NH⁷⁺ at a bond length of 0.6: bounding the mean inverse distance from the nucleus of charge 7 from both sides by a moment bootstrap

An electron moves around two fixed nuclei on the z axis: A, of charge 7, at z = −0.3, and B, of charge 1, at z = 0.3. Its distances are a from A and b from B. E is the ground-state energy. In atomic units, without the constant Coulomb energy between A and B,
  H = −∇²/2 + V, with V = −7/a − 1/b.
Take it as known from a trial state that E ≤ −26.1733. The trial state's other means are not bounds, however. The task is to bound the mean inverse distance from the nucleus of charge 7 in the exact state, without a basis set.

The configurations are |a − b| ≤ 0.6 ≤ a + b. Let c = (a² + b² − 0.36)/(2ab), the cosine of the angle between the directions to A and B. The lowest state is unique and has no nodes, so it is a function of a and b. With Δ = ∇²,
  |∇a|² = 1, |∇b|² = 1, ∇a·∇b = c, Δa = 2/a, Δb = 2/b.
The quantity to bound is the mean of O = 1/a. In the trial state, which comes from a large variational calculation, this mean is about 7.00 (computed).

Let ψ be the lowest state, ⟨X⟩ the mean of X with weight |ψ|², and g = ∇ ln ψ. For any function f, ⟨f(H − E)⟩ = 0, which after integrating by parts reads
  ⟨f|g|²/2 + f(V − E) − Δf/4⟩ = 0.
For any vector field Y, integrating by parts gives
  ⟨Y·g + div Y/2⟩ = 0,
where div(h∇v) = ∇h·∇v + hΔv. Here Y and ∇f must stay bounded near the charges, have no jumps, and grow at most like a power, so that no boundary term is left. The bootstrap keeps a few of these identities, forgets that they come from a wave function, and allows any probability distribution of the configuration and of g that satisfies them. The bound is the most extreme mean of any allowed distribution. An identity that this distribution already satisfies can't improve it alone. One that it violates may not either, if other distributions tie with it. To prove a bound, add the identities with multipliers, so that f and Y become sums. Completing the square in g gives
  ⟨f(V − E) − Δf/4 + div Y/2 − |Y|²/(2f)⟩ ≤ 0, provided that f ≥ 0.
As f ≥ 0, this stays true with E raised to −26.1733. Call the function in these brackets U. Then if O + U ≥ C everywhere, ⟨O⟩ ≥ C, and if O − U ≤ C everywhere, ⟨O⟩ ≤ C. “Proved” means that this was verified rigorously for all configurations by Bernstein subdivision. Proved bounds are rounded outwards. Limits are for ε → 0⁺, and a vanishing probability can still add to a mean that is large there. The distributions are rounded, so they meet even the kept identities only to within about 3% of their terms.

Each round scans a list of 27 simple identities for single additions, taking each f with its matching Y. It also looks for groups, by adding all the identities up to some degree and, if they gain, dropping the least useful in turn. It sets aside additions that gain too little, are numerically doubtful, or would bring more than 6 new identities or 14 in all. Of the rest it keeps the one with the largest estimate of ln(old gap/new gap)/(n + 1), even if another has a better bound. Here n is the number of identities added, and the gap is to the trial state's mean of O. Any other additions shown are picked afterwards, and only if their bounds are worse and don't nearly tie. The tests on the distributions also come afterwards, and play no part in the choice.

First the lower bound. Start with (1), (2) and (3):
  (1) f = 1: ⟨|g|²⟩/2 − 7⟨1/a⟩ − ⟨1/b⟩ − E = 0.
  (2) Y = ∇a: ⟨∇a·g⟩ + ⟨1/a⟩ = 0.
  (3) Y = ∇b: ⟨∇b·g⟩ + ⟨1/b⟩ = 0.
With f = 0.3 and Y = 1.1∇a + 0.3∇b, ⟨O⟩ ≥ 4.5 is proved.
The allowed distribution with the smallest ⟨O⟩ is about this one (computed), which no wave function has:
  probability 0.89 at a = 0.2, b = 0.8 (on the axis, on the side of A), with g = −3.67∇a − ∇b
  probability 0.11 at a = 0.8, b = 0.2 (on the axis, on the side of B), with g = −3.67∇a − ∇b
  probability 2.9ε at a = 0.6 + ε, b = ε (at B), with g = −3.67∇a − ∇b

Round 1. Some of the candidate identities, tested on this distribution with E = −26.1733:
  (4) f = a: ⟨a|g|²⟩/2 − ⟨1/a⟩/2 − 7 − ⟨a/b⟩ − E⟨a⟩ = 0.
    Here the left side is 2.90 − 2.29 − 7.00 − 2.40 + 6.96 ≈ −1.83.
  (5) Y = a∇a: ⟨a∇a·g⟩ + 3/2 = 0.
    Here the left side is −1.24 + 1.50 ≈ 0.26.
  (6) Y = a∇b: ⟨a∇b·g⟩ + ⟨a/b⟩ + ⟨c⟩/2 = 0.
    Here the left side is −1.24 + 2.40 + 0.50 ≈ 1.66.
  (7) f = a²: ⟨a²|g|²⟩/2 − 3/2 − ⟨a²/b⟩ − 7⟨a⟩ − E⟨a²⟩ = 0.
    Here the left side is 1.16 − 1.50 − 1.44 − 1.86 + 2.77 ≈ −0.87.
  (8) Y = a²∇a: ⟨a²∇a·g⟩ + 2⟨a⟩ = 0.
    Here the left side is −0.495 + 0.532 ≈ 0.037.
  (9) Y = a²∇b: ⟨a²∇b·g⟩ + ⟨a²/b⟩ + ⟨ac⟩ = 0.
    Here the left side is −0.50 + 1.44 + 0.27 ≈ 1.21.
  (10) f = b: ⟨b|g|²⟩/2 − ⟨1/b⟩/2 − 1 − 7⟨b/a⟩ − E⟨b⟩ = 0.
    Here the left side is 8.0 − 2.3 − 1.0 − 25.1 + 19.2 ≈ −1.2.
  (11) Y = b∇a: ⟨b∇a·g⟩ + ⟨b/a⟩ + ⟨c⟩/2 = 0.
    Here the left side is −3.43 + 3.59 + 0.50 ≈ 0.66.
  (12) Y = b∇b: ⟨b∇b·g⟩ + 3/2 = 0.
    Here the left side is −3.43 + 1.50 ≈ −1.93.
Adding identities to those kept so far would give (computed):
  (4), (5) and (6): ⟨O⟩ ≥ 5.90
  (7), (8) and (9): ⟨O⟩ ≥ 6.18
  (10), (11) and (12): ⟨O⟩ ≥ 5.99
Keep (7), (8) and (9). Leaving one of them out would give, for example (computed):
  (7) and (8) alone: no gain (meaning under about 1% of what is left to gain)
  (7) and (9) alone: ⟨O⟩ ≥ 6.02
With f = 1.14 + 0.022a² and Y = (7 − 3a²)∇a + (0.08 + 3a²)∇b, ⟨O⟩ ≥ 6.14 is proved.

Round 2. Some of the candidate identities:
  (13) Y = b²∇a: ⟨b²∇a·g⟩ + ⟨b²/a⟩ + ⟨bc⟩ = 0.
Adding identities to those kept so far would give (computed):
  (13): no gain
  (4), (5) and (6): ⟨O⟩ ≥ 6.64
  (4), (5) and (10): ⟨O⟩ ≥ 6.76
  (5): ⟨O⟩ ≥ 6.28
  (10), (11) and (12): ⟨O⟩ ≥ 6.47
Keep (4), (5) and (10). Leaving one of them out would give, for example (computed):
  (4) and (10) alone: ⟨O⟩ ≥ 6.40
  (5) and (10) alone: ⟨O⟩ ≥ 6.46
With f = −0.026 + 1.8a + 0.05b + 0.032a² and Y = (−0.07 + 13a − 2.8a²)∇a + (0.013 + 3.03a²)∇b, ⟨O⟩ ≥ 6.75 is proved.
The allowed distribution with the smallest ⟨O⟩ is about this one (computed), which no wave function has:
  probability 0.676 at a = 0.187, b = 0.545 (on the side of A), with g = −6.68∇a − 0.35∇b
  probability 0.3 at a = 0.26, b = 0.86 (on the axis, on the side of A), with g = −6.41∇a − 0.45∇b
  probability 0.024 at a = 0.69, b = 0.09 (on the axis, on the side of B), with g = −6.12∇a − 1.2∇b
  probability 2ε at a = ε, b = 0.6 + ε (at A), with g = 17.5∇a − 3.3∇b
  probability 0.007ε² at a = 1/ε, b = 1/ε + 0.6 (far away, on the axis, on the side of A), with g = 87.5∇a − 94.7∇b

Round 3. Some of the candidate identities, tested on this distribution with E = −26.1733:
  (14) f = a²b: ⟨a²b|g|²⟩/2 − ⟨a²/b⟩/2 − 3⟨b⟩/2 − ⟨a²⟩ − 7⟨ab⟩ − ⟨ac⟩ − E⟨a²b⟩ = 0.
    Here the left side tends to +∞.
  (15) Y = a²b∇a: ⟨a²b∇a·g⟩ + 2⟨ab⟩ + ⟨a²c⟩/2 = 0.
    Here the left side tends to −∞.
  (16) Y = a²b∇b: ⟨a²b∇b·g⟩ + 3⟨a²⟩/2 + ⟨abc⟩ = 0.
    Here the left side tends to −∞.
  (11) as above.
    Here the left side is −4.23 + 4.17 + 0.12 ≈ 0.06.
  (17) Y = b²∇b: ⟨b²∇b·g⟩ + 2⟨b⟩ = 0.
    Here the left side is −1.46 + 1.26 ≈ −0.20.
  (6) as above.
    Here the left side is −0.585 + 0.507 + 0.116 ≈ 0.038.
Adding identities to those kept so far would give (computed):
  (14), (15) and (16): ⟨O⟩ ≥ 6.931
  (11): no gain
  (17): no gain
  (6): no gain
Keep (14), (15) and (16). Leaving one of them out would give, for example (computed):
  (14) and (16) alone: ⟨O⟩ ≥ 6.782
  (14) and (15) alone: ⟨O⟩ ≥ 6.816
With f = 0.0268 + 2.06a − 0.04b − 0.689a² + 0.48a²b and Y = (0.05 + 14a − 7.48a² + 7a²b)∇a + (0.02 + 2.95a² − 3.7a²b)∇b, ⟨O⟩ ≥ 6.928 is proved.
The allowed distribution with the smallest ⟨O⟩ is about this one (computed), which no wave function has:
  probability 0.367 at a = 0.163, b = 0.763 (on the axis, on the side of A), with g = −7.03∇a − 0.072∇b
  probability 0.35 at a = 0.277, b = 0.624 (on the side of A), with g = −6.8∇a − 0.13∇b
  probability 0.23 at a = 0.172, b = 0.428 (between A and B, on the side of A), with g = −6.65∇a − 0.17∇b
  probability 0.031 at a = 0.015, b = 0.585 (between A and B, on the side of A), with g = −7.58∇a − 0.59∇b
  probability 0.019 at a = 0.92, b = 0.85 (on the side of B), with g = −7.05∇a + 0.088∇b
  probability 0.003 at a = 1, b = 0.4 (on the axis, on the side of B), with g = −5.95∇a − 0.95∇b
  probability 0.081ε at a = 0.6 + ε, b = ε (at B), with g = −5.67∇a − 1.1∇b

Round 4. Some of the candidate identities, tested on this distribution with E = −26.1733:
  (11) as above.
    Here the left side is −4.37 + 4.31 + 0.12 ≈ 0.06.
  (18) Y = ab∇a: ⟨ab∇a·g⟩ + 3⟨b⟩/2 + ⟨ac⟩/2 = 0.
    Here the left side is −0.962 + 0.949 + 0.033 ≈ 0.020.
  (19) Y = ab∇b: ⟨ab∇b·g⟩ + 3⟨a⟩/2 + ⟨bc⟩/2 = 0.
    Here the left side is −0.435 + 0.326 + 0.122 ≈ 0.013.
  (20) Y = ab²∇a: ⟨ab²∇a·g⟩ + 3⟨b²⟩/2 + ⟨abc⟩ = 0.
    Here the left side is −0.645 + 0.625 + 0.060 ≈ 0.040.
  (12) as above.
    Here the left side is −1.80 + 1.50 ≈ −0.30.
Adding identities to those kept so far would give (computed):
  (11): no gain
  (18): ⟨O⟩ ≥ 6.937
  (19): no gain
  (20): ⟨O⟩ ≥ 6.958
  (12): ⟨O⟩ ≥ 6.932
Keep (20). With f = 0.5435 + 2.43a − 0.079b − 2.2703a² + 1.75a²b and Y = (3.69 + 15a − 18.23a² + 15.6a²b + 1.8ab²)∇a + (0.063 + 3.9a² − 5a²b)∇b, ⟨O⟩ ≥ 6.956 is proved.

Now the upper bound. Start with (1), (2) and (3).
With f = 0.3 and Y = 3.1∇a + 0.3∇b, ⟨O⟩ ≤ 11.5 is proved.
The allowed distribution with the largest ⟨O⟩ is about this one (computed), which no wave function has:
  probability 1 at a = 0.2, b = 0.8 (on the axis, on the side of A), with g = −10.3∇a − ∇b
  probability 10ε at a = 0.6 + ε, b = ε (at B), with g = −10.3∇a − ∇b
  probability 6.4ε at a = ε, b = 0.6 + ε (at A), with g = −10.3∇a − ∇b

Round 1. Some of the candidate identities, tested on this distribution with E = −26.1733:
  (10) as above.
    Here the left side is 51.1 − 5.6 − 1.0 − 54.9 + 20.9 ≈ 10.5.
  (11) as above.
    Here the left side is −9.04 + 7.84 + 0.50 ≈ −0.70.
  (5) as above.
    Here the left side is −2.26 + 1.50 ≈ −0.76.
  (21) f = ab²: ⟨ab²|g|²⟩/2 − 3⟨a⟩/2 − ⟨b²/a⟩/2 − ⟨ab⟩ − 7⟨b²⟩ − ⟨bc⟩ − E⟨ab²⟩ = 0.
    Here the left side is 8.17 − 0.30 − 2.75 − 0.16 − 4.48 − 0.80 + 3.35 ≈ 3.03.
  (20) as above.
    Here the left side is −1.45 + 0.96 + 0.16 ≈ −0.33.
  (22) Y = ab²∇b: ⟨ab²∇b·g⟩ + 2⟨ab⟩ + ⟨b²c⟩/2 = 0.
    Here the left side is −1.45 + 0.32 + 0.32 ≈ −0.81.
  (4) as above.
    Here the left side is 12.8 − 5.7 − 7.0 − 6.3 + 5.2 ≈ −1.0.
  (12) as above.
    Here the left side is −9.04 + 1.50 ≈ −7.54.
  (7) as above.
    Here the left side is 2.55 − 1.50 − 3.65 − 1.40 + 1.05 ≈ −2.95.
  (8) as above.
    Here the left side is −0.452 + 0.400 ≈ −0.052.
  (9) as above.
    Here the left side is −0.45 + 3.65 + 0.20 ≈ 3.40.
  (23) f = b²: ⟨b²|g|²⟩/2 − 3/2 − 7⟨b²/a⟩ − ⟨b⟩ − E⟨b²⟩ = 0.
    Here the left side is 40.9 − 1.5 − 38.5 − 0.8 + 16.8 ≈ 16.9.
  (13) as above.
    Here the left side is −7.23 + 5.50 + 0.80 ≈ −0.93.
  (17) as above.
    Here the left side is −7.23 + 1.60 ≈ −5.63.
Adding identities to those kept so far would give (computed):
  (20), (21) and (22): no gain
  (10), (11) and (12): ⟨O⟩ ≤ 8.5
  (4), (5), (10) and (11): ⟨O⟩ ≤ 7.4
  (7), (8) and (9): ⟨O⟩ ≤ 7.8
  (13), (17) and (23): ⟨O⟩ ≤ 9.0
Keep (4), (5), (10) and (11). Leaving one of them out would give, for example (computed):
  (5), (10) and (11) alone: ⟨O⟩ ≤ 8.3
  (4), (10) and (11) alone: ⟨O⟩ ≤ 8.4
With f = 0.666 − 1.033a + 1.033b and Y = (4.9 − 7.7a + 7.7b)∇a + 0.582∇b, ⟨O⟩ ≤ 7.44 is proved.
The allowed distribution with the largest ⟨O⟩ is about this one (computed), which no wave function has:
  probability 0.59 at a = 0.122, b = 0.634 (on the side of A), with g = −7.4∇a − 0.49∇b
  probability 0.33 at a = 0.134, b = 0.734 (on the axis, on the side of A), with g = −7.4∇a − 0.45∇b
  probability 0.06 at a = 0.582, b = 0.018 (between A and B, on the side of B), with g = −6.68∇a − 6.98∇b
  probability 0.02 at a = 0.74, b = 0.14 (on the axis, on the side of B), with g = −6.06∇a − 12.6∇b
  probability 0.029ε at a = 1/ε, b = 1/ε + 0.6 (far away, on the axis, on the side of A), with g = −7.4∇a − 0.45∇b
  probability 0.0086ε at a = 1/ε + 0.6, b = 1/ε (far away, on the axis, on the side of B), with g = −6.06∇a − 12.6∇b

Round 2. Some of the candidate identities, tested on this distribution with E = −26.1733:
  (7) as above.
    Here the left side tends to +∞.
  (9) as above.
    Here the left side tends to −∞.
  (8) as above.
    Here the left side tends to −∞.
  (12) as above.
    Here the left side is −3.54 + 1.50 ≈ −2.04.
Adding identities to those kept so far would give (computed):
  (12): ⟨O⟩ ≤ 7.34
  (7), (8) and (9): ⟨O⟩ ≤ 7.13
Keep (7), (8) and (9). Leaving one of them out would give, for example (computed):
  (7) and (9) alone: ⟨O⟩ ≤ 7.23
  (7) and (8) alone: ⟨O⟩ ≤ 7.15
With f = 1.1139 − 2.48a + 0.269b + 1.4a² and Y = (7.49 − 16a + 2b + 9a²)∇a + (0.2 + 0.2a²)∇b, ⟨O⟩ ≤ 7.141 is proved.
The allowed distribution with the largest ⟨O⟩ is about this one (computed), which no wave function has:
  probability 0.384 at a = 0.205, b = 0.395 (between A and B, on the side of A), with g = −6.98∇a − 0.27∇b
  probability 0.34 at a = 0.305, b = 0.905 (on the axis, on the side of A), with g = −7.19∇a − 0.3∇b
  probability 0.27 at a = 0.066, b = 0.666 (on the axis, on the side of A), with g = −6.87∇a − 0.18∇b
  probability 0.006 at a = 0.8, b = 0.2 (on the axis, on the side of B), with g = −10.7∇a − 4.12∇b
  probability 0.14ε at a = 0.6 + ε, b = ε (at B), with g = −8.7∇a − 2.1∇b

Round 3. Some of the candidate identities, tested on this distribution with E = −26.1733:
  (19) as above.
    Here the left side is −0.592 + 0.308 + 0.169 ≈ −0.115.
  (13) as above.
    Here the left side is −3.34 + 3.02 + 0.34 ≈ 0.02.
  (12) as above.
    Here the left side is −2.57 + 1.50 ≈ −1.07.
Adding identities to those kept so far would give (computed):
  (19): ⟨O⟩ ≤ 7.076
  (13): ⟨O⟩ ≤ 7.127
  (12): ⟨O⟩ ≤ 7.079
Keep (19). With f = 1.2567 − 2.624a + 0.134b + 1.46a² and Y = (8.088 − 17a + 1.6b + 10a²)∇a + (0.203 + 0.2a² − 0.8ab)∇b, ⟨O⟩ ≤ 7.08 is proved.
The allowed distribution with the largest ⟨O⟩ is about this one (computed), which no wave function has:
  probability 0.651 at a = 0.233, b = 0.717 (on the side of A), with g = −7.09∇a − 0.098∇b
  probability 0.26 at a = 0.16, b = 0.44 (between A and B, on the side of A), with g = −6.78∇a − 0.16∇b
  probability 0.079 at a = 0.03, b = 0.63 (on the axis, on the side of A), with g = −6.8∇a − 0.15∇b
  probability 0.01 at a = 0.95, b = 0.35 (on the axis, on the side of B), with g = −11.9∇a − 0.91∇b
  probability 0.21ε at a = 0.6 + ε, b = ε (at B), with g = −7.16∇a − 1.3∇b

Round 4. Some of the candidate identities, tested on this distribution with E = −26.1733:
  (12) as above.
    Here the left side is −1.74 + 1.50 ≈ −0.24.
  (6) as above.
    Here the left side is −0.548 + 0.463 + 0.118 ≈ 0.033.
Adding identities to those kept so far would give (computed):
  (12): ⟨O⟩ ≤ 7.072
  (6): ⟨O⟩ ≤ 7.063
  (6) and (12): ⟨O⟩ ≤ 7.057
Keep (6) and (12). With f = 1.47248 − 2.336a + 0.243b + 0.84a² and Y = (10.2 − 15.5a + 1.6b + 5a²)∇a + (0.1806 + 0.5a − 0.05b + 0.04a² − 0.05ab)∇b, ⟨O⟩ ≤ 7.059 is proved.

Together, 6.956 ≤ ⟨O⟩ ≤ 7.059.